Moment hierarchy for the spin-2 Heisenberg model on a bond-depleted kagome lattice, J = (1, −0.5, 1, 0.8)

Spins 2 sit on an infinite kagome lattice with 1/4 of its bonds removed. Its 2D cell has twelve sites (A1 to A3, B1 to B6, C1 to C3), and B2(0,−1) is B2 shifted by (0,−1) cells. Each cell's 18 bonds form four symmetry classes:
class 1, J₁ = 1: B1–B2, B3–B4, B5–B6 (making dimers)
class 2, J₂ = −0.5: A1–A2, A1–A3, A2–A3 (making triangles)
class 3, J₃ = 1: B1–C1, B2–C1, B3–C2, B4–C2, B5–C3, B6–C3 (making three-site paths)
class 4, J₄ = 0.8: A1–B1, A1–B3, A2–B2(0,−1), A2–B6(1,−1), A3–B4(−1,0), A3–B5 (making three-site paths)
H = Σ J Sᵢ·Sⱼ counts each bond once, with ħ = 1. Bound the ground-state energy per site, e.

Bounds and proved ranges are rounded outwards (lower ends down, upper ends up), and a tiny safety margin can shift even round values. Gaps and percentages come from the printed numbers.

Let c₁, c₂, c₃, c₄ be the means of ⟨S·S⟩ over each class. Then e = 0.25 c₁ − 0.125 c₂ + 0.5 c₃ + 0.4 c₄. Adding angular momenta shows −c₂ ≥ −4 on a bond, 2c₄ ≥ −10 on a two-arm star (A1, B1, B3) and c₁ + 2c₃ ≥ −9 on a triangle (B1, B2, C1). Multiplying by 0.125, 0.2 and 0.25 and summing gives e ≥ −4.7500.

Any state bounds e from above. These repeat a unit along the given cell vectors, perhaps with commuting or disjoint gates on top, so that interval arithmetic can evaluate them on the infinite lattice.
optimized unit | repeated by | e ≤
24 unentangled spins | (1,0) (1,−2) | −3.4694
24 spins with 36 commuting gates exp(−iθSᶻSᶻ), one a bond, in local axes | (1,0) (1,−2) | −3.8764
six 4-site clusters | (1,0) (1,−2) | −3.8993
six 4-site clusters joined by six 2-site gates | (1,0) (1,−2) | −4.0246

The matrix ⟨P†Q⟩ over any list of operators is positive semidefinite in every state. A ground state averaged over symmetries keeps its energy, so entries can be equated under translations and 6 point operations, and many vanish or coincide by spin symmetries and time reversal. Optimizing over the remaining entries, or moments, is a semidefinite program, whose dual certificate is verified in interval arithmetic. Lists are centred on A1, B1 and C1, with 1 included, and reach is the sum of an operator's sites' distances from the centre, in bonds. For example, with A1, A2, B1 as sites 0 to 2, the matrix's real part, summed over components, includes
P \ Q | S₀ | S₁ | S₂ | iS₀×S₁ | iS₀×S₂
S₀ | 6 | c₂ | c₄ | −c₂ | −c₄
S₁ | c₂ | 6 | ⟨S₁·S₂⟩ | c₂ | 0
S₂ | c₄ | ⟨S₁·S₂⟩ | 6 | 0 | c₄
iS₀×S₁ | −c₂ | c₂ | 0 | 36 − c₂ − ⟨(S₀·S₁)²⟩ | 6⟨S₁·S₂⟩ − Re⟨(S₀·S₁)(S₀·S₂)⟩
iS₀×S₂ | −c₄ | 0 | c₄ | 6⟨S₁·S₂⟩ − Re⟨(S₀·S₁)(S₀·S₂)⟩ | 36 − c₄ − ⟨(S₀·S₂)²⟩

rung | operators added (how many at each centre) | moments | e ≥ | relative gap to −4.0246 | uncertified c₁, c₂, c₃, c₄ | seconds
1 | Sᵢ to reach 1 (5+4+3) | 9 | −5.4001 | 34% | −3.00, 6.00, −3.00, −6.00 | <0.1
2 | Sᵢ to reach 4 (33+32+23) | 140 | −5.4001 | 34% | −2.99, 6.00, −3.00, −6.00 | <0.1
3 | Sᵢ·Sⱼ on bonds to reach 6 (29+20+13) | 263 | −5.4001 | 34% | −3.00, 6.00, −3.00, −6.00 | 0.1
4 | Sᵢ×Sⱼ on bonds to reach 6 (29+20+13) | 485 | −4.3237 | 7.4% | −1.99, 3.63, −3.06, −4.61 | 0.3
5 | rank-2 SᵢSⱼ on bonds to reach 6 (29+20+13) | 485 | −4.3237 | 7.4% | −1.99, 3.63, −3.06, −4.61 | 0.3
6 | products of spins two steps apart to reach 3 (51+21+12) | 1011 | −4.2863 | 6.5% | −2.01, 3.57, −3.02, −4.58 | 1
7 | three-spin products to reach 2 (24+12+4) | 1321 | −4.2485 | 5.6% | −2.06, 3.54, −2.91, −4.59 | 2
8 | Sᵢ to reach 5 (54+46+40); Sᵢ·Sⱼ on bonds to reach 8 (42+41+27); Sᵢ×Sⱼ on bonds to reach 8 (42+41+27); rank-2 SᵢSⱼ on bonds to reach 8 (42+41+27); products of spins two steps apart to reach 5 (93+66+30); three-spin products to reach 5 (88+44+20) | 4358 | −4.2293 | 5.1% | −2.04, 3.54, −2.91, −4.56 | 33
Rank 2 is the symmetric traceless part of the tensor product, and pairs two steps apart get all three products. Three-spin products live on connected triples, as Sᵢ(Sⱼ·Sₖ) and Sᵢ·(Sⱼ×Sₖ). The levels of a bond require −c₂ ≥ −4, but rungs 1, 2 and 3 have −6.00, −6.00 and −6.00. Rung 4 has −3.63. Here and below, a list inherits the bound of any list that it contains, where that is higher than its own solve gave.

Starting from rung 7's −4.2485, each group of operators is either dropped or extended by one shell, and the extensions' gains were used to choose rung 8:
operators | e ≥ if dropped | next reach (how many) | moments | e ≥ if extended
Sᵢ | −4.3045 | 5 (54+46+40) | 1669 | −4.2466
Sᵢ·Sⱼ on bonds | −4.2637 | 7 (39+35+25) | 1508 | −4.2484
Sᵢ×Sⱼ on bonds | −4.3122 | 7 (39+35+25) | 1695 | −4.2428
rank-2 SᵢSⱼ on bonds | −4.2486 | 7 (39+35+25) | 1882 | −4.2485
products of spins two steps apart | −4.2701 | 4 (87+54+30) | 1771 | −4.2445
three-spin products | −4.2863 | 3 (56+28+12) | 1685 | −4.2402
Dropping Sᵢ×Sⱼ on bonds costs most, 0.0637 or 28% of that rung's gap. Of the extensions that were run, that of three-spin products gains most, 0.0083 or 3.7% of that rung's gap.

Rung 8 raises the −4.7500 worked out above to −4.2293, with a separate certificate that isn't printed. So −4.2293 ≤ e ≤ −4.0246, which is 0.5552 to 0.7599 below the unentangled state's −3.4694. Minimizing and maximizing a mean under rung 7 and e ≤ −4.0246 bounds it too.
symmetry-averaged mean | rung 8, uncertified | best trial state | proved range
c₁ | −2.037 | −1.640 | −4.350 to 1.705
c₂ | 3.537 | 3.275 | ≥ 1.246
c₃ | −2.910 | −3.044 | not run
c₄ | −4.557 | −4.208 | −4.978 to −3.509
S·S on A1–B5 (2 steps) | −3.425 | not run | −4.560 to −0.532
S·S on A1–C1 (2 steps) | 2.039 | not run | 0.199 to 3.625
S·S on A1–C3 (3 steps) | 1.750 | not run | ≥ −2.137
S·S on A1–B6 (3 steps) | 1.507 | not run | not run
S·S on A1–B5(1,0) (4 steps) | 1.499 | not run | not run

At other values of the spin S, rung 7 and a state with commuting gates, its repeating unit and angles chosen afresh for each row, give these bounds, beside the rung's uncertified means, all divided by S²:
S | e/S² ≥ | e/S² ≤ | relative gap | c₁ | c₂ | c₃ | c₄ | S·S on A1–B5
1/2 | −1.5294 | −1.3552 | 13% | 0.15 | 0.57 | −1.53 | −1.83 | −0.65
1 | −1.2434 | −1.0789 | 15% | −0.48 | 0.76 | −0.99 | −1.33 | −0.72
3/2 | −1.1209 | −1.0060 | 11% | −0.51 | 0.84 | −0.81 | −1.21 | −0.82
5/2 | −1.0279 | −0.9503 | 8.2% | −0.52 | 0.91 | −0.68 | −1.11 | −0.90
3 | −1.0055 | −0.9355 | 7.5% | −0.51 | 0.93 | −0.65 | −1.09 | −0.91